A one-dimensional mixture of four Bose gases and one Fermi gas with contact repulsion

Spinless particles fill an infinite line, with ħ = 1, total density 1 and pair potentials λc δ(x − x′). We bound the ground-state energy per particle, E, at λ = 0.05, 0.2, 0.5 and 2.

Species | Density | Mass | c with A | c with B | c with C | c with D | c with E
A (boson) | 0.2 | 1 | 3 | 1 | 1 | 1 | 1
B (boson) | 0.3 | 2 | 1 | 6 | 5 | 0 | 2
C (boson) | 0.1 | 1.25 | 1 | 5 | 8 | 1 | 3
D (boson) | 0.3 | 0.5 | 1 | 0 | 1 | 4 | 3
E (fermion) | 0.1 | 1 | 1 | 2 | 3 | 3 | –

Bounds on E and e(γ) are rounded outwards (lower ones down, upper ones up). Gaps come from the printed numbers.

A Lieb–Liniger gas of density n, inverse mass μ and coupling g has the energy density μn³e(γ)/2, with γ = g/(μn). Here e rises from γ at weak coupling to π²/3, and is enclosed from its integral equation, at the unrounded γ. The lowest state of any symmetry is bosonic, so this is a lower bound for any set of species that share μ and g. Split H into such pieces, where the μ's of those that hold a species add to at most its 1/mass, and the g's of those that hold a pair to at most its λc. The pieces' energies add to a lower bound. Like fermions never meet, so their coupling counts as ∞.

λ | Piece | n | μ | g | γ | e(γ) ≥ | Energy
0.05 | ABCE | 0.7 | 0.075 | 0.029 | 0.552 | 0.3976 | 0.00511
0.05 | ABC | 0.6 | 0.052 | 0.021 | 0.673 | 0.4676 | 0.00263
0.05 | ADE | 0.6 | 0.14 | 0.021 | 0.250 | 0.2009 | 0.00304
0.05 | BCE | 0.5 | 0.13 | 0.071 | 1.09 | 0.6835 | 0.00555
0.05 | CDE | 0.5 | 0.26 | 0.05 | 0.385 | 0.2928 | 0.00476
0.05 | AD | 0.5 | 0.44 | 0.029 | 0.132 | 0.1126 | 0.00310
0.05 | BC | 0.4 | 0.2 | 0.129 | 1.61 | 0.9072 | 0.00581
0.05 | DE | 0.4 | 0.395 | 0.079 | 0.500 | 0.3659 | 0.00462
0.05 | A | 0.2 | 0.293 | 0.05 | 0.853 | 0.5651 | 0.00066
0.05 | B | 0.3 | 0.043 | 0.05 | 3.88 | 1.558 | 0.00090
0.05 | C | 0.1 | 0.083 | 0.1 | 12.0 | 2.437 | 0.00010
0.05 | D | 0.3 | 0.765 | 0.021 | 0.0915 | 0.08029 | 0.00083
So E ≥ 0.0371.
0.2 | ABCE | 0.7 | 0.14 | 0.175 | 1.79 | 0.9733 | 0.02337
0.2 | ABC | 0.6 | 0.019 | 0.025 | 2.19 | 1.115 | 0.00229
0.2 | ADE | 0.6 | 0.044 | 0.025 | 0.947 | 0.6129 | 0.00291
0.2 | BCE | 0.5 | 0.11 | 0.225 | 4.09 | 1.602 | 0.01101
0.2 | CDE | 0.5 | 0.32 | 0.2 | 1.25 | 0.7557 | 0.01511
0.2 | AD | 0.5 | 0.59 | 0.175 | 0.593 | 0.4218 | 0.01555
0.2 | BC | 0.4 | 0.211 | 0.575 | 6.81 | 2.020 | 0.01364
0.2 | DE | 0.4 | 0.386 | 0.3 | 1.94 | 1.030 | 0.01272
0.2 | A | 0.2 | 0.207 | 0.2 | 4.83 | 1.740 | 0.00144
0.2 | B | 0.3 | 0.02 | 0.2 | 33.3 | 2.929 | 0.00079
0.2 | D | 0.3 | 0.66 | 0.1 | 0.505 | 0.3690 | 0.00329
So E ≥ 0.1021. Unused coupling: CC 0.4, DE 0.075.
0.5 | ABCE | 0.7 | 0.22 | 0.5 | 3.25 | 1.414 | 0.0534
0.5 | BCE | 0.5 | 0.11 | 0.5 | 9.09 | 2.242 | 0.0154
0.5 | CDE | 0.5 | 0.3 | 0.5 | 3.33 | 1.435 | 0.0269
0.5 | AD | 0.5 | 0.7 | 0.5 | 1.43 | 0.8327 | 0.0364
0.5 | BC | 0.4 | 0.17 | 1.5 | 22.1 | 2.769 | 0.0151
0.5 | DE | 0.4 | 0.37 | 0.64 | 4.32 | 1.648 | 0.0195
0.5 | A | 0.2 | 0.08 | 0.5 | 31.3 | 2.907 | 0.0009
0.5 | D | 0.3 | 0.63 | 0.36 | 1.90 | 1.016 | 0.0086
So E ≥ 0.176. Unused coupling: BB 0.5, CC 1, DE 0.36.
2 | ABCE | 0.7 | 0.39 | 2 | 7.33 | 2.078 | 0.1390
2 | BCE | 0.5 | 0.11 | 2 | 36.4 | 2.956 | 0.0203
2 | CDE | 0.5 | 0.3 | 2 | 13.3 | 2.501 | 0.0469
2 | AD | 0.5 | 0.61 | 2 | 6.56 | 1.990 | 0.0759
2 | DE | 0.4 | 0.2 | 1.2 | 15.0 | 2.571 | 0.0165
2 | D | 0.3 | 0.89 | 2.8 | 10.5 | 2.344 | 0.0282
So E ≥ 0.326. Unused coupling: AA 2, BB 8, BC 6, CC 10, DE 2.8.

From above, a group of species shares one Lieb–Liniger wavefunction, with μ averaged over its particles and g over its pairs. Groups that overlap are independent, and add the mean field λc n n′ for each two of their species. Separate domains divide the line; n is then the density inside one, and its energy is weighted by its share.

λ | Group | Domain (share) | n | μ | g | γ | e(γ) ≤ | Energy
0.05 | A | 1 (1) | 0.2 | 1 | 0.15 | 0.750 | 0.5103 | 0.00204
0.05 | BC | 1 (1) | 0.4 | 0.575 | 0.2875 | 1.25 | 0.7559 | 0.01391
0.05 | D | 1 (1) | 0.3 | 2 | 0.2 | 0.333 | 0.2589 | 0.00699
0.05 | E | 1 (1) | 0.1 | 1 | ∞ | ∞ | 3.290 | 0.00165
Mean field adds 0.01850, so E ≤ 0.0431.
0.2 | A | 1 (1) | 0.2 | 1 | 0.6 | 3.00 | 1.3522 | 0.00541
0.2 | BC | 1 (1) | 0.4 | 0.575 | 1.15 | 5.00 | 1.7690 | 0.03255
0.2 | D | 1 (1) | 0.3 | 2 | 0.8 | 1.33 | 0.79245 | 0.02140
0.2 | E | 1 (1) | 0.1 | 1 | ∞ | ∞ | 3.2899 | 0.00164
Mean field adds 0.07400, so E ≤ 0.1350.
0.5 | A | 1 (0.43) | 20/43 | 1 | 1.5 | 3.23 | 1.40967 | 0.030496
0.5 | C | 1 (0.43) | 10/43 | 0.8 | 4 | 21.5 | 2.75812 | 0.005967
0.5 | E | 1 (0.43) | 10/43 | 1 | ∞ | ∞ | 3.28987 | 0.008896
0.5 | B | 2 (0.57) | 10/19 | 0.5 | 3 | 11.4 | 2.40095 | 0.049881
0.5 | D | 2 (0.57) | 10/19 | 2 | 2 | 1.90 | 1.01519 | 0.084365
Mean field adds 0.081395, so E ≤ 0.261.
2 | A | 1 (0.46) | 10/23 | 1 | 6 | 13.8 | 2.523 | 0.0477
2 | CE | 1 (0.46) | 10/23 | 0.9 | ∞ | ∞ | 3.290 | 0.0560
2 | B | 2 (0.54) | 5/9 | 0.5 | 12 | 43.2 | 3.006 | 0.0696
2 | D | 2 (0.54) | 5/9 | 2 | 8 | 7.20 | 2.065 | 0.1912
Mean field adds 0.1739, so E ≤ 0.539.

Method | λ = 0.05 | λ = 0.2 | λ = 0.5 | λ = 2
E ≥, pieces of one species (0.04 s per λ) | 0.0184 | 0.0440 | 0.068 | 0.103
E ≥, pieces of up to two species (0.2 s) | 0.0322 | 0.0858 | 0.144 | 0.252
E ≥, pieces of up to three species (0.3 s) | 0.0370 | 0.1015 | 0.173 | 0.316
E ≥, pieces of up to four species (0.3 s) | 0.0371 | 0.1021 | 0.176 | 0.326
E ≥, pieces of up to five species (0.4 s) | 0.0371 | 0.1021 | 0.176 | 0.326
E ≤, all independent | 0.0445 | 0.1481 | 0.329 | 1.144
E ≤, one group | 1.8588 | 1.8588 | 1.859 | 1.859
E ≤, all apart | 0.1283 | 0.3419 | 0.601 | 1.118
E ≤, best grouping | 0.0431 | 0.1350 | 0.261 | 0.539
best gap/upper bound | 14% | 24% | 33% | 40%